A random-field ferromagnet on the diamond lattice, repeating every 16 sites

The infinite diamond lattice has sites (0,0,0), (1,1,1), repeated with periods (2,2,0), (2,0,2) and (0,2,2), with metric R² = x² + y² + z². Spins σ = ±1 have H = −Σ J σσ′ − Σ η σ, with bonds on the pairs at R² = 3. The couplings have periods (4,4,0), (4,0,4) and (0,4,4). A cell's sites are a (0,0,0), b (2,2,0), c (1,1,1), d (3,3,1), e (2,0,2), f (0,2,2), g (4,2,2), h (2,4,2), i (3,1,3), j (1,3,3), k (5,3,3), l (3,5,3), m (2,2,4), n (4,4,4), o (3,3,5), p (5,5,5). Two letters name a bond, which may cross into the next cell. Unless listed, J = 1 and η = 0.

Sample 1: η = −1 on f; η = 2 on l, m, p; η = −3 on c, j, o; η = 3 on e; η = 4 on n.
Sample 2: η = −1 on l; η = 1 on n; η = 2 on b; η = −3 on e; η = −4 on g, j; η = 4 on c, f, o.
Sample 3: η = −1 on i; η = 2 on e, g; η = −3 on h, m, p; η = 3 on d; η = −4 on k; η = 4 on a, b, n.
Sample 4: η = 1 on o; η = 2 on a, i; η = −3 on g; η = 3 on c, n; η = 4 on f, l.

Bound each sample's ground-state energy per cell, E₀, over all configurations of the infinite lattice.

Per cell, E = −S + 2W, where S is the sum of the strengths |J| and |η|, and W is that sum over the broken (positive) terms. A path of bonds between opposite fields, written [a…b], must break a bond or an end's field. If such paths are weighted so that those through each term add to at most its strength, their total weight is at most W. Those tried here repeat no letter and have at most 6 terms.

Sample 1 has S = 55. Its shortest candidates have 3 terms ([ce], [eo], [fl], [jm], [mo], [no]), and the best weights give W ≥ 6. Breaking ce, eo, fl, jm, mo, no in every cell would pay for these, but gives [cbl] no break. Allowing up to 4, 5, 6 terms (22, 70, 190 candidates) gives 8, 9, 10.
The certificate puts weight 1 on [ce], [eo], [fl], [jm], [mo], [no], [cbl], [jhp], [caie], [jadgp]. So E₀ ≥ −55 + 2·10 = −35.
Setting σ = +1 on the whole cell breaks c, f, j, o (a single letter is a field), so W = 10 and E₀ = −35. The shortest paths proved 60% of W. A ground state can break terms with spare strength only at zero density, and here these are bd, bk, cf, dh, ek, fj, fo, gi, gk, hl, im, kn, ln, mp, np, n.

Sample 2 has S = 59. Its shortest candidates have 3 terms ([bl], [ce], [eo], [fj], [fl], [ln]), and the best weights give W ≥ 4. Breaking ce, eo, fj, l in every cell would pay for these, but gives [bdg] no break. Allowing up to 4, 5 terms (24, 66 candidates) gives 9, 11.
The certificate puts weight 1 on [bl], [ce], [eo], [fj], [bdg], [caj], [gkn], [jmo], [cbke], [flhj], [gpno]. So E₀ ≥ −59 + 2·11 = −37.
Setting σ = +1 only on c, f, o breaks ac, bc, ce, eo, fj, fl, mo, no, b, n, so W = 11 and E₀ = −37. The shortest paths proved 36% of W. Strength is spare on ad, ai, cf, dh, ei, fo, gi, hp, im, ln, mp, c, f, g, o.

Sample 3 has S = 65. Its shortest candidates have 3 terms ([ai], [bk], [dh], [ei], [ek], [gi], [gk], [gp], [kn], [np]), and the best weights give W ≥ 8. Breaking bk, dh, ek, gk, gp, kn, np, i in every cell would pay for these, but gives [ajm] no break. Allowing up to 4, 5, 6 terms (32, 104, 284 candidates) gives 12, 12, 13.
The certificate puts weight 1 on [ai], [bk], [dh], [ek], [gp], [gk], [kn], [np], [ajm], [eim], [hln], [mon], [blfjh]. So E₀ ≥ −65 + 2·13 = −39.
Setting σ = −1 only on h, k, m, p breaks bk, dh, ek, gk, gp, hj, hl, im, jm, kn, mo, np, i, so W = 13 and E₀ = −39. The shortest paths proved 62% of W. Strength is spare on ac, ad, bc, bd, ce, cf, dg, eo, fo, gi, hp, mp, a, b, d, p.

Sample 4 has S = 54. Its shortest candidate has 3 terms ([gi]), and the best weights give W ≥ 1. Breaking gi in every cell would pay for it, but gives [adg] no break. Allowing up to 4 terms (5 candidates) gives 3.
The certificate puts weight 1 on [gi], [gpn], [gkn]. So E₀ ≥ −54 + 2·3 = −48.
Setting σ = +1 on the whole cell breaks g, so W = 3 and E₀ = −48. The shortest paths proved 33% of W.

All this took 0.8 s.